An infinite square sheet of Hg, with a cell of 5.9 bohr and model ions

The sheet has two perpendicular axes of 5.9 bohr, and each cell holds Hg at (0, 0, 0), given as two fractions of those axes and a height z in bohr. The atoms are clamped model ions, with Z = 2, r_c = 1 for Hg. They repel as point charges, and attract an electron by −Z[erf(2r/r_c + 2) + erf(2r/r_c − 2)]/2r. Electrons, N = 2 per cell, move in all of three-dimensional space with kinetic energy p²/2 and repulsion 1/r (atomic units). Bound the ground-state energy per cell, e, in the limit of large periodic supercells. Then do the same for a second geometry (triangular sheet), with N = 2. That sheet has two axes of 6.1 bohr at 120°, and each cell holds Hg at (0, 0, 0), given as two fractions of those axes and a height z in bohr.

Bounds are rounded outwards (lower ones down, upper ones up). Gaps, percentages and bounds on energy differences come from the printed numbers.

From below. Replace the repulsion by erf(r/s)/r with s = 2.8, which is smaller and has a positive Fourier transform. Its energy then lies above its tangent at any reference charge (Onsager). Neutralize each ion by Gaussian clouds ∝ exp(−r²/w²), with the charges 2 (w = 2.1). The electrons become independent, and a cloud of charge q adds q erf(r/√(w² + s²))/r to its ion's potential, which makes it short-ranged:

r | 0.8 | 2 | 3 | 5 | 8
Hg | −0.081 | −0.42 | −0.15 | −0.017 | −0.00031

The constants per cell are −N/(s√π) = −0.40299 for the electrons' self-energy, −0.55290 for the clouds', and 0.05922 from the leftover repulsions Σqq′ erfc(d/√(w² + w′² + s²))/d between sites at distance d. They come from these pairs, at unrounded d:

pair | d | number per cell | energy
Hg–Hg | 5.900 | 2 | 0.05550
Hg–Hg | 8.344 | 2 | 0.00368
Hg–Hg | 11.80 | 2 | 0.00003
others | – | – | 6×10⁻⁶

Neumann walls can only lower the levels, so cut space at a centred slab of thickness 12. Outside it the potential exceeds −0.00640, so nothing there lies below the Fermi level, −0.0678. Each screened ion's potential is negative from the walls on, so adding its mirror images lowers the potential inside and makes it periodic. Those bands are certified with 835 cosine and plane waves, where a Schur complement for the others costs 9.5×10⁻⁵ (partly a fixed safety margin on the levels), and on 144 k-points, where concavity in k costs 0.0039. With both allowances they sum to at least −0.36691, and the occupied ones, with all but the farthest waves' part of that complement, are:

band | parity | near k = 0 | sampled range | electrons | energy
1 | even in z | −0.262 | −0.262 to −0.068 | 2 | −0.36293
Concavity, the farthest waves and rounding take off another 0.00398.

From above. Take Bloch orbitals that vanish on the walls (766 waves, periodic parts frozen around each of 49 k-points). Confining the electric field to the slab can only raise its energy (Thomson), which bounds the electrostatics by an Ewald sum over mirror images, whose cores only repel. The freezing damps exchange at separation r by no more than a factor 1 − (r/22)², and what lies beyond is negative and dropped.

trial state | kinetic | ions and Hartree ≤ | exchange ≤ | e ≤ | time
unpolarized | 0.34427 | −0.94957 | −0.35246 | −0.9577 | 6 s

The lower bound depends on the clouds as follows, each with its own s. The sums list the three constants in the order above, and gaps are relative to the trial state's exchange energy.

clouds | s | constants + bands | e ≥ | gap to −0.9577, over 0.35246 | time
points (w = 0) | 3.3 | −0.34193 − 0.68387 + 0.01587 − 0.29544 | −1.3054 | 99% | 0.7 s
2 (w = 2.1) | 2.8 | −0.40299 − 0.55290 + 0.05922 − 0.36691 | −1.2636 | 87% | 0.7 s
1.1 (w = 2.1) + 0.9 (w = 2.2) | 2.8 | −0.40299 − 0.54665 + 0.06285 − 0.37682 | −1.2637 | 87% | 0.7 s

At fixed clouds, s trades two losses, measured here in the best trial state: the dropped repulsion erfc(r/s)/r, mirror images included, and the energy of the density's fluctuations about its mean.

s | dropped repulsion | fluctuations | constants + bands | e ≥
1.3 | 0.0334 | 0.546 | −0.86798 − 0.69612 + 0.01390 − 0.05411 | −1.6044
2 | 0.0768 | 0.273 | −0.56419 − 0.63029 + 0.02777 − 0.15951 | −1.3263
2.8 | 0.146 | 0.148 | −0.40299 − 0.55290 + 0.05922 − 0.36691 | −1.2636
3.5 | 0.221 | 0.0957 | −0.32239 − 0.49165 + 0.10368 − 0.58006 | −1.2905
4.2 | 0.310 | 0.0663 | −0.26866 − 0.43872 + 0.16413 − 0.81136 | −1.3547

The walls can also be moved in. The spreads are the electrons' uncertified rms z.

slab | potential outside ≥ | e ≥ (Neumann) | spread | e ≤ (Dirichlet) | spread
7 | −0.113 | −1.3265 | some at the floor | −0.8995 | 1.20
10 | −0.0218 | −1.2682 | 1.54 | −0.9521 | 1.44
12 | −0.00640 | −1.2636 | 1.50 | −0.9577 | 1.52

So −1.2636 ≤ e ≤ −0.9577, a gap of 0.153 per electron. Per cell it is 87% of the trial exchange energy and 32% of the upper bound's size. Narrowing the slab to 7 costs 0.0629 below and 0.0582 above, and there the proved floor outside, which is not sharp, limits the Fermi level. At s = 2.8 the two losses make up 47.7% and 48.4% of the gap, and the band sum's allowances 1.3%, which leaves 2.6% for the rest.

The second sheet. With s = 2.7 and the clouds 2 (w = 2.1), the pair terms include 0.06218 from 3 Hg–Hg at 6.100, 0.00022 from 3 Hg–Hg at 10.57 and 0.00002 from 3 Hg–Hg at 12.20. In a slab of 12, the floor outside is −0.00563 and the bands fill to −0.0886:

band | parity | near k = 0 | sampled range | electrons | energy
1 | even in z | −0.267 | −0.267 to −0.089 | 2 | −0.35177
Concavity, the farthest waves and rounding take off another 0.00245.

trial state | kinetic | ions and Hartree ≤ | exchange ≤ | e ≤ | time
unpolarized | 0.34679 | −0.95092 | −0.35405 | −0.9581 | 7 s

clouds | s | constants + bands | e ≥ | gap to −0.9581, over 0.35405 | time
points (w = 0) | 3.2 | −0.35262 − 0.70524 + 0.01382 − 0.27089 | −1.3150 | 101% | 0.9 s
2 (w = 2.1) | 2.7 | −0.41792 − 0.56226 + 0.06242 − 0.35422 | −1.2720 | 89% | 0.8 s
1.1 (w = 2.1) + 0.9 (w = 2.2) | 2.7 | −0.41792 − 0.55570 + 0.06656 − 0.36494 | −1.2720 | 89% | 0.8 s

s | dropped repulsion | fluctuations | constants + bands | e ≥
1.2 | 0.0295 | 0.613 | −0.94032 − 0.70455 + 0.01392 − 0.04709 | −1.6781
1.9 | 0.0727 | 0.297 | −0.59388 − 0.64010 + 0.02838 − 0.13928 | −1.3449
2.7 | 0.144 | 0.158 | −0.41792 − 0.56226 + 0.06242 − 0.35422 | −1.2720
3.4 | 0.225 | 0.102 | −0.33188 − 0.49990 + 0.11138 − 0.57887 | −1.2993
4.1 | 0.321 | 0.0699 | −0.27521 − 0.44577 + 0.17811 − 0.82567 | −1.3686

slab | potential outside ≥ | e ≥ (Neumann) | spread | e ≤ (Dirichlet) | spread
7 | −0.109 | −1.3319 | 1.59 | −0.9003 | 1.20
10 | −0.0200 | −1.2766 | 1.54 | −0.9526 | 1.44
12 | −0.00563 | −1.2720 | 1.50 | −0.9581 | 1.51

So −1.2720 ≤ e ≤ −0.9581, a gap of 0.157 per electron. Per atom, the second energy minus the first lies between −0.3143 and 0.3055, though the upper bounds alone differ by −0.0004.